Quantum Max Cut on a graph with 12 vertices and 15 edges, with weights

On 12 qubits, hᵢⱼ = (1 − SWAPᵢⱼ)/2 projects on a singlet. Bound the top eigenvalue λ of Σ w hᵢⱼ over the 15 edges:
w = 2 on 1–2, 3–4, 4–5, 6–9, 7–8, 8–9, 11–12
w = 1 on 2–3, 2–4, 2–5, 2–8, 6–7, 9–10, 10–11, 10–12

Bounds are rounded outwards (lower ones down, upper ones up). Percentages come from the printed bounds, and the share of λ that the matching achieves is rounded down.

Any state's score bounds λ from below. A maximum cut, {1,3,5,6,8,10,12} | {2,4,7,9,11}, misses 2–4, 10–12, and scores 20/2 as a product state. Singlets on the matching 1–2, 4–5, 6–9, 7–8, 11–12 leave 1/4 on the other edges, and score 10 + 12/4 = 13.

From above, a star of d edges has Σh ≤ (d+1)/2, so the positive parts of 2⟨h⟩ − 1 form a fractional matching. Its dual, yᵢ + yⱼ ≥ w with y = 2 on {4,7,9} and 1 on {1,2,11,12} (0 elsewhere), gives λ ≤ (22 + 10)/2 = 16.

Squares of Hermitian operators are nonnegative, and expand by h² = h and {hᵢⱼ, hᵢₖ} = (hᵢⱼ + hᵢₖ − hⱼₖ)/2. Images are under the 4 symmetries generated by (11 12) and (3 5).
  (5 − 4h₁,₂ − (h₂,₃ + h₂,₅ + h₂,₈))² = 25 − 18h₁,₂ − 6(h₂,₃ + h₂,₅ + h₂,₈) − 2(h₁,₃ + h₁,₅ + h₁,₈) − 0.5(h₃,₅ + h₃,₈ + h₅,₈), weight 106
  (9 − 2h₂,₄ − 6(h₃,₄ + h₄,₅))² = 81 − 20h₂,₄ − 48(h₃,₄ + h₄,₅) − 6(h₂,₃ + h₂,₅) − 18h₃,₅, weight 38
  (7 − 4h₆,₇ − 5h₇,₈)² = 49 − 30h₆,₇ − 35h₇,₈ − 10h₆,₈, weight 32
  (4 − h₂,₈ − 3h₇,₈ − 2h₈,₉)² = 16 − 4.5h₂,₈ − 10.5h₇,₈ − 8h₈,₉ − 1.5h₂,₇ − h₂,₉ − 3h₇,₉, weight 74
  (7 − 5h₆,₉ − 3h₈,₉ − 2h₉,₁₀)² = 49 − 32.5h₆,₉ − 22.5h₈,₉ − 16h₉,₁₀ − 7.5h₆,₈ − 5h₆,₁₀ − 3h₈,₁₀, weight 59
  (3 − 2(h₂,₃ + h₂,₄ + h₃,₄))² = 9 − 6(h₂,₃ + h₂,₄ + h₃,₄), weight 16, 2 images
  (3 − 2(h₁₀,₁₁ + h₁₀,₁₂ + h₁₁,₁₂))² = 9 − 6(h₁₀,₁₁ + h₁₀,₁₂ + h₁₁,₁₂), weight 160
The weighted sum is ≥ 0, with constant 106×25 + 38×81 + 32×49 + 74×16 + 59×49 + 2×16×9 + 160×9 = 13099. Dropping non-edges, each coefficient of −h should reach 960w:
  1–2: 106×18 = 1908, short by 12
  2–3, 2–5: 106×6 + 38×6 + 16×6 = 960
  2–4: 38×20 + 2×16×6 = 952, short by 8
  2–8: 106×6 + 74×4.5 = 969
  3–4, 4–5: 38×48 + 16×6 = 1920
  6–7: 32×30 = 960
  6–9: 59×32.5 = 1917.5, short by 2.5
  7–8: 32×35 + 74×10.5 = 1897, short by 23
  8–9: 74×8 + 59×22.5 = 1919.5, short by 0.5
  9–10: 59×16 = 944, short by 16
  10–11, 10–12: 160×6 = 960
  11–12: 160×6 = 960, short by 960
Since h ≤ 1, λ ≤ (13099 + 1022)/960 < 14.7094.

Diagonalization certifies 14.32570 ≤ λ ≤ 14.32571. Measured from the lower end, the stars are 12% off and these squares 2.7%. At level k of a hierarchy, a semidefinite program finds the best sum of squares of degree-k polynomials in Paulis or swaps:
  Pauli level 1 (47 moments): λ ≤ 19.1876, 34% off
  swap level 1 (823 moments, 0.4 s): λ ≤ 14.3483, 0.16% off
  Pauli level 2 (823 moments, 0.6 s): λ ≤ 14.3315, 0.040% off
  swap level 1 plus products of two edges (1990 moments, 4 s): λ ≤ 14.32576, <0.001% off

Uncertified ⟨h⟩ at swap level 1 (in brackets, the top eigenstate), for one edge of each symmetry class: 0.91 (0.92) on 1–2, 0.42 (0.42) on 2–3, 0.16 (0.16) on 2–4, 0.39 (0.36) on 2–8, 0.75 (0.75) on 3–4, 0.64 (0.63) on 6–7, 0.81 (0.81) on 6–9, 0.83 (0.83) on 7–8, 0.62 (0.62) on 8–9, 0.49 (0.47) on 9–10, 0.25 (0.25) on 10–11, 1.00 (1.00) on 11–12.

Total spin 6 scores 0. For each lower total spin S, the top eigenvalue, and its bound from swap level 1 with ⟨hS²⟩ = S(S+1)⟨h⟩ imposed:
  S = 5, irrep [11,1], dimension 12 − 1 = 11: 4.196; bound 4.204
  S = 4, irrep [10,2], dimension 66 − 12 = 54: 7.600; bound 7.867
  S = 3, irrep [9,3], dimension 220 − 66 = 154: 10.153; bound 10.826
  S = 2, irrep [8,4], dimension 495 − 220 = 275: 12.623; bound 13.094
  S = 1, irrep [7,5], dimension 792 − 495 = 297: 14.326; bound 14.347
  S = 0, irrep [6,6], dimension 924 − 792 = 132: 14.282; bound 14.293
Only S = 1 has a bound reaching λ.

By the printed squares alone, the matching achieves 13/14.7094 ≥ 88.3% of λ.